Quenched free energy of a disordered three-state Potts chain in fields

Each site of an infinite chain has one of three colours. A step adds a site, with weight u, v or w for its colour, times x if it repeats the last one. Steps are independently of type A with (u, w) = (3, 1) or B with (u, w) = (1, 3), equally likely, and x = 3 and v = 1 throughout. Bound γ = lim ⟨ln Z⟩/N = −βf per step.

Bounds are rounded outwards (lower ones down, upper ones up), as are the least and greatest ratios below. Gaps come from the printed numbers.

The state is the last colour. From the old state (row) to the new (column), the transfer matrices are A = [9 1 1; 3 3 1; 3 1 3] and B = [3 1 3; 1 3 3; 1 1 9].

By Jensen, averaging Z itself bounds γ from above: (1/2)A + (1/2)B = [6 1 2; 2 3 2; 2 1 6] has the characteristic polynomial λ³ − 15λ² + 64λ − 80 and top eigenvalue (11 + √41)/2 ≈ 8.7016, so γ ≤ 2.1636. Multiplying each type's matrix by some c > 0 only adds ⟨ln c⟩ to γ, but can improve this annealed bound (Morita). Here that gains nothing. Such weights on runs of 2, 3 and 4 steps give 2.15860, 2.157993 and 2.157910. From below, ln Z is convex in the entries' logarithms, so each entry may be replaced by its geometric mean: [5.19615 1 1.73205; 1.73205 3 1.73205; 1.73205 1 5.19615] has eigenvalue 7.6700, and γ ≥ 2.0373.

End the product of matrices with the column e = (1, 1, 2), which doesn't change γ. A step M after the k steps W multiplies Z by a weighted mean of the ratios of WMe's components to We's, whatever came earlier. So the mean logarithms of the least and greatest ratio bound γ.
k = 0: Ae = (12, 8, 10): 5 to 12; Be = (10, 10, 20): 10. So (1/2) ln 5 + (1/2) ln 10 ≤ γ ≤ (1/2) ln 12 + (1/2) ln 10, or 1.956 ≤ γ ≤ 2.394.
k = 1: AAe = (126, 70, 74): 37/5 to 21/2; ABe = (120, 80, 100): 10; BAe = (74, 66, 110): 11/2 to 37/5; BBe = (100, 100, 200): 10. So (1/4) ln(37/5) + (1/2) ln 10 + (1/4) ln(11/2) ≤ γ ≤ (1/4) ln(21/2) + (1/2) ln 10 + (1/4) ln(37/5), or 2.077 ≤ γ ≤ 2.240.
k = 2: AAAe = (1278, 662, 670): 335/37 to 71/7; AABe = (1260, 700, 740): 10; ABAe = (842, 530, 618): 309/50 to 421/60; ABBe = (1200, 800, 1000): 10; BAAe = (670, 558, 862): 431/55 to 335/37; BABe = (740, 660, 1100): 10; BBAe = (618, 602, 1130): 113/20 to 309/50; BBBe = (1000, 1000, 2000): 10. So 2.128 ≤ γ ≤ 2.188.
k = 3: AAAAe = (12834, 6490, 6506): 9.710 to 713/71; AAABe = (12780, 6620, 6700): 10; AABAe = (8726, 4734, 4910): 491/74 to 6.926; AABBe = (12600, 7000, 7400): 10; ABAAe = (7450, 4546, 5154): 859/103 to 8.848; ABABe = (8420, 5300, 6180): 10; ABBAe = (7294, 4790, 5846): 5.846 to 6.079; ABBBe = (12000, 8000, 10000): 10; BAAAe = (6506, 5274, 7970): 9.245 to 9.711; BAABe = (6700, 5580, 8620): 10; BABAe = (4910, 4286, 6934): 6.303 to 491/74; BABBe = (7400, 6600, 11000): 10; BBAAe = (5154, 4930, 8986): 7.952 to 859/103; BBABe = (6180, 6020, 11300): 10; BBBAe = (5846, 5814, 11390): 5.695 to 5.846; BBBBe = (10000, 10000, 20000): 10. The unrounded ratios give 2.146 ≤ γ ≤ 2.169.

Gaps are relative to the plain annealed bound's excess over the last row's midpoint, 0.0057.
k | sequences | γ ≥ | γ ≤ | gap | time
3 | 16 | 2.146 | 2.169 | 404% | <0.01 s
4 | 32 | 2.1538 | 2.1619 | 142% | <0.01 s
5 | 64 | 2.1564 | 2.1594 | 53% | <0.01 s
6 | 128 | 2.1573 | 2.1585 | 21% | <0.01 s
7 | 256 | 2.15769 | 2.15810 | 7.2% | <0.01 s
8 | 512 | 2.15782 | 2.15797 | 2.6% | <0.01 s
10 | 2,048 | 2.157886 | 2.157906 | 0.35% | <0.01 s
12 | 8,192 | 2.1578945 | 2.1578972 | 0.047% | 0.04 s
14 | 32,768 | 2.15789567 | 2.15789603 | 0.0063% | 0.2 s

The periodic chain AB = [29 13 39; 13 13 27; 13 9 39] grows at 2.0871 per step, below γ. Long pure stretches, with eigenvalues 10 and 10, give 2.3026, above γ.